Completing the square for Li₂H₂⁷⁺ as a trapezoid

Nuclei 1,2 (charge 1) are at height z = 0, 0.25 from the z axis, at azimuths 0° and 180°; nuclei 3,4 (charge 3) are at height z = 0.5, 0.5 from the z axis, at azimuths 0° and 180°. They are held fixed. An electron in ℝ³, at distances r₁, …, r₄ from them, has H = −½Δ − 1/r₁ − 1/r₂ − 3/r₃ − 3/r₄ in atomic units. We bound its ground energy E from below by an inequality that holds point by point.

Bounds are rounded outwards (lower ones down, upper ones up). Gaps, and the percentages of them closed, come from the printed numbers.

For any real vector field F, ‖∇ψ + Fψ‖² ≥ 0 shows that E is at least the infimum of W = V + ½div F − ½|F|², V being H's potential. With unit vectors uᵢ pointing away from the nuclei, div uᵢ = 2/rᵢ. So F = u₁ + u₂ + 3u₃ + 3u₄ cancels V exactly, but reaches |F| = 8 far away and proves only E ≥ −32.

The point group C₂v makes the sites within {1,2} and {3,4} equivalent. The distances are
site | to 1 | to 2 | to 3 | to 4
1 | 0 | 0.5 | 0.559 | 0.901
3 | 0.559 | 0.901 | 0 | 1

Keep those cusps but let F = Σ fᵢuᵢ weaken with tᵢ = rᵢ/(rᵢ + 0.6). Then V + ½div F = Σ [(fᵢ − Zᵢ)/rᵢ + ½uᵢ·∇fᵢ], Zᵢ being the charges. Tuning the coefficients, and then searching among round ones nearby, gives
f₁ = 1 − 0.9t₁ − 1.9t₁² + 0.8t₁t₂ + 1.2t₁t₃ − 0.6t₁t₄,
f₃ = 3 − 4.5t₃ − 4.6t₃² + 2.5t₃t₁ + 1.5t₃t₂ + 4.9t₃t₄,
and the others by symmetry. Far away every t is 1, so Σ fᵢ = 2×(−0.4) + 2×2.8 = 4.8 and W = −11.52. At some nearer points, in floating point, with W from the two rounded columns before it:
point | all tᵢ | all fᵢ | V + ½div F | ½F² | W
centroid | 0.37 0.37 0.48 0.48 | 0.62 0.62 1.61 1.61 | −11.181 | 0.159 | −11.340
midway 1–2 | 0.29 0.29 0.54 0.54 | 0.74 0.74 1.29 1.29 | −9.893 | 1.664 | −11.557
midway 1–3 | 0.32 0.53 0.32 0.60 | 0.66 0.41 2.55 0.64 | −9.505 | 1.474 | −10.979
midway 1–4 | 0.43 0.32 0.53 0.43 | 0.54 0.69 1.27 1.95 | −11.121 | 0.251 | −11.372
midway 3–4 | 0.48 0.48 0.45 0.45 | 0.44 0.44 1.89 1.89 | −10.312 | 0.312 | −10.624
At a nucleus W stays finite, but can depend on the direction of approach: −11.45 ± 0.47 at 1 and −9.58 ± 2.04 at 3. The lowest value that a search finds is −12.004, at the distances 0.89, 0.60, 0.93, 0.10 from the nuclei. Points prove nothing between them, so interval arithmetic covers space, up to symmetry, with about 70000 boxes, and proves W ≥ −12.01 in all of them and beyond. Hence E ≥ −12.01.

W is concave in the coefficients, so tuning them is a convex problem. The proved floors below come from unrounded coefficients, tuned with a penalty on their size and a margin far away to spare boxes; the last column is the optimum without those, on sample points and uncertified. If ten million boxes give no proof, the penalty is raised, and the table counts only the last try. Gaps are measured from the top of −11.440 ≤ E ≤ −11.425, which 15 Sturmian shells give in 1.6 s.
terms in fᵢ | coefficients | E ≥ | gap/(−E) | boxes | time | optimum
tᵢ | 2 | −20.5 | 79% | 2000 | 0.3 s | −20.4
up to tᵢ² | 4 | −15.7 | 37% | 5000 | 0.3 s | −15.4
up to tᵢ⁴ | 8 | −13.5 | 18% | 30000 | 0.3 s | −13.4
up to tᵢ², tᵢtⱼ | 10 | −12.01 | 5.1% | 100000 | 0.8 s | −11.96
up to tᵢ³, tᵢtⱼ | 12 | −11.84 | 3.6% | 400000 | 1.9 s | −11.80
up to tᵢ⁴, tᵢtⱼ, tᵢ²tⱼ, tᵢtⱼ² | 26 | −11.54 | 1.0% | 4000000 | 8.0 s | −11.51
Row 4's own tuning proved only −12.02, so it shows the floor of an earlier field in its family.

From the optimum −15.4, two more powers of tᵢ close 50% of the gap, and the products tᵢtⱼ instead close 87%. Leaving out one product and its symmetric partners lowers the optimum −11.96 to −12.11 for t₃t₄ (1 apart), but widens the fourth row's optimal gap by under a fifth for t₁t₂ (0.5 apart), t₁t₃ (0.559 apart) or t₁t₄ (0.901 apart).